Three lower bounds compared for a linear-plus-quadratic potential in three dimensions

(a) A particle in three dimensions has H = −∇² + V with V = r²/20 + r/4 (ħ²/2m = 1). E₀ is its lowest energy. Bound E₀ by a solvable potential, by a factorization and by Temple's inequality.
(b) As in (a), with V = r²/20 + r.

Bounds are rounded outwards (lower ones down, upper ones up), and energy variances are rounded up. Gaps, percentages and ratios of misses come from the rounded numbers as printed.

(a) The ground state has no node, so work among radial states. Here ∇²ψ = ψ″ + 2ψ′/r, with weight r².

The isotonic potential V₀ = 25r²/576 − 95/(576r²) has levels eₙ = (5/24)(4n + 31/12). Since
  r²(V − V₀ − 559/1440) = 19r⁴/2880 + r³/4 − 559r²/1440 + 95/576 = (r − 1)²(19r²/2880 + 379r/1440 + 379/2880) + 1/30 ≥ 0
min–max gives E₀ ≥ 155/288 + 559/1440 = 667/720.

For real W(r), integrating ‖ψ′ + Wψ‖² by parts gives H = A†A + U, with A = d/dr + W and U = V + div W − W², where div W = W′ + 2W/r (it is enough to treat ψ that vanish near r = 0). As A†A ≥ 0, E₀ ≥ inf U, and a number lies under U if the difference can be written with no negative term. With W = br + a, U = (1/20 − b²)r² + (1/4 − 2ab)r + 3b − a² + 2a/r, and inf U is largest near a = 0.217 and b = 0.224. For W = 11r/50 + 11/50,
  div W = 33/50 + 11/(25r) and W² = 121r²/2500 + 121r/1250 + 121/2500
  U = r²/625 + 383r/2500 + 1529/2500 + 11/(25r)
  r(U − 567/500) = r³/625 + 383r²/2500 − 653r/1250 + 11/25 = (r − 3/2)²(r/625 + 27/500) + (13/125)(r − 7/4)² ≥ 0
so E₀ ≥ 567/500 = 1.134.

Let E₁ be the next level in this sector. The isotonic potential V₀ = 49r²/1024 − 175/(1024r²) has levels eₙ = (7/32)(4n + 41/16). Since
  r²(V − V₀ − 3/8) = 11r⁴/5120 + r³/4 − 3r²/8 + 175/1024 = (r − 1)²(11r²/5120 + 651r/2560 + 673/5120) + 11r/1280 + 101/2560 ≥ 0
min–max gives E₁ ≥ 735/512 + 3/8 = 927/512 > 9/5. If E₁ ≥ ρ, then (H − E₀)(H − ρ) ≥ 0, so a state of mean energy η < ρ and variance σ² gives Temple's bounds η − σ²/(ρ − η) ≤ E₀ ≤ η.

For ψ = (1 + r)φ with φ = e^(−r), (H − 1)ψ = (r³/20 + 3r²/10 − 7r/4 + 2)φ. Averaging over the normalized φ², ⟨rⁿ⁺¹⟩/⟨rⁿ⟩ = (n + 3)/2, so ⟨r⟩ = 3/2, ⟨r²⟩ = 3, ⟨r³⟩ = 15/2, ⟨r⁴⟩ = 45/2, ⟨r⁵⟩ = 315/4 and ⟨r⁶⟩ = 315. Then
  ‖ψ‖² = ⟨r² + 2r + 1⟩ = 3 + 3 + 1 = 7
  (ψ, (H − 1)ψ) = ⟨r⁴/20 + 7r³/20 − 29r²/20 + r/4 + 2⟩ = 9/8 + 21/8 − 87/20 + 3/8 + 2 = 71/40
  ‖(H − 1)ψ‖² = ⟨r⁶/400 + 3r⁵/100 − 17r⁴/200 − 17r³/20 + 341r²/80 − 7r + 4⟩ = 63/80 + 189/80 − 153/80 − 51/8 + 1023/80 − 21/2 + 4 = 23/20
so η = 1 + (71/40)/7 = 351/280 and σ² = (23/20)/7 − (71/280)² < 0.1. Thus E₀ ≥ 351/280 − 0.1/(9/5 − 351/280) = 45863/42840 > 1.070.

So 1.134 ≤ E₀ ≤ 1.254, a gap of 9.9% of the zero-point energy. Numerically (uncertified) E₀ ≈ 1.2120. On the same scale the lower bounds 0.926, 1.134 and 1.070 miss it by 24%, 6.4% and 12%, and the upper by 3.5%. Here the factorization comes 0.142/0.078 ≈ 1.8 times closer than Temple's inequality.

(b) The Coulomb potential V₀ = −2/r has levels eₙ = −1/(n + 1)². Since
  r(V − V₀ − 131/45) = r³/20 + r² − 131r/45 + 2 = (r − 4/3)²(r/20 + 9/8) + r²/120 ≥ 0
min–max gives E₀ ≥ −1 + 131/45 = 86/45.

With W = br + a, U = (1/20 − b²)r² + (1 − 2ab)r + 3b − a² + 2a/r, and inf U is largest near a = 0.553 and b = 0.224. For W = r/5 + 3/5,
  div W = 3/5 + 6/(5r) and W² = r²/25 + 6r/25 + 9/25
  U = r²/100 + 19r/25 + 6/25 + 6/(5r)
  r(U − 43/20) = r³/100 + 19r²/25 − 191r/100 + 6/5 = (r − 1)²(r/100 + 6/25) + (27/50)(r − 4/3)² ≥ 0
so E₀ ≥ 43/20 = 2.15.

The Coulomb potential V₀ = −4/r has levels eₙ = −4/(n + 1)². Since
  r(V − V₀ − 25/6) = r³/20 + r² − 25r/6 + 4 = (r − 2)²(r/20 + 1/5) + (r − 107/60)² + 71/3600 ≥ 0
min–max gives E₁ ≥ −1 + 25/6 = 19/6.

For ψ = (1 + 3r/2)φ with φ = e^(−3r/2), (H − 3)ψ = (3r³/40 + 31r²/20 − 55r/8 + 15/4)φ. Averaging over the normalized φ², ⟨rⁿ⁺¹⟩/⟨rⁿ⟩ = (n + 3)/3, so ⟨r⟩ = 1, ⟨r²⟩ = 4/3, ⟨r³⟩ = 20/9, ⟨r⁴⟩ = 40/9, ⟨r⁵⟩ = 280/27 and ⟨r⁶⟩ = 2240/81. Then
  ‖ψ‖² = ⟨9r²/4 + 3r + 1⟩ = 3 + 3 + 1 = 7
  (ψ, (H − 3)ψ) = ⟨9r⁴/80 + 12r³/5 − 701r²/80 − 5r/4 + 15/4⟩ = 1/2 + 16/3 − 701/60 − 5/4 + 15/4 = −67/20
  ‖(H − 3)ψ‖² = ⟨9r⁶/1600 + 93r⁵/400 + 1097r⁴/800 − 83r³/4 + 3769r²/64 − 825r/16 + 225/16⟩ = 7/45 + 217/90 + 1097/180 − 415/9 + 3769/48 − 825/16 + 225/16 = 857/240
so η = 3 + (−67/20)/7 = 353/140 and σ² = (857/240)/7 − (67/140)² = 1033/3675. Thus E₀ ≥ 353/140 − (1033/3675)/(19/6 − 353/140) = 2261/1084 > 2.085.

So 2.150 ≤ E₀ ≤ 2.522, a gap of 15% of the zero-point energy. Numerically (uncertified) E₀ ≈ 2.4757. On the same scale the lower bounds 1.911, 2.150 and 2.085 miss it by 23%, 13% and 16%, and the upper by 1.9%. Here the factorization comes 0.3907/0.3257 ≈ 1.2 times closer than Temple's inequality.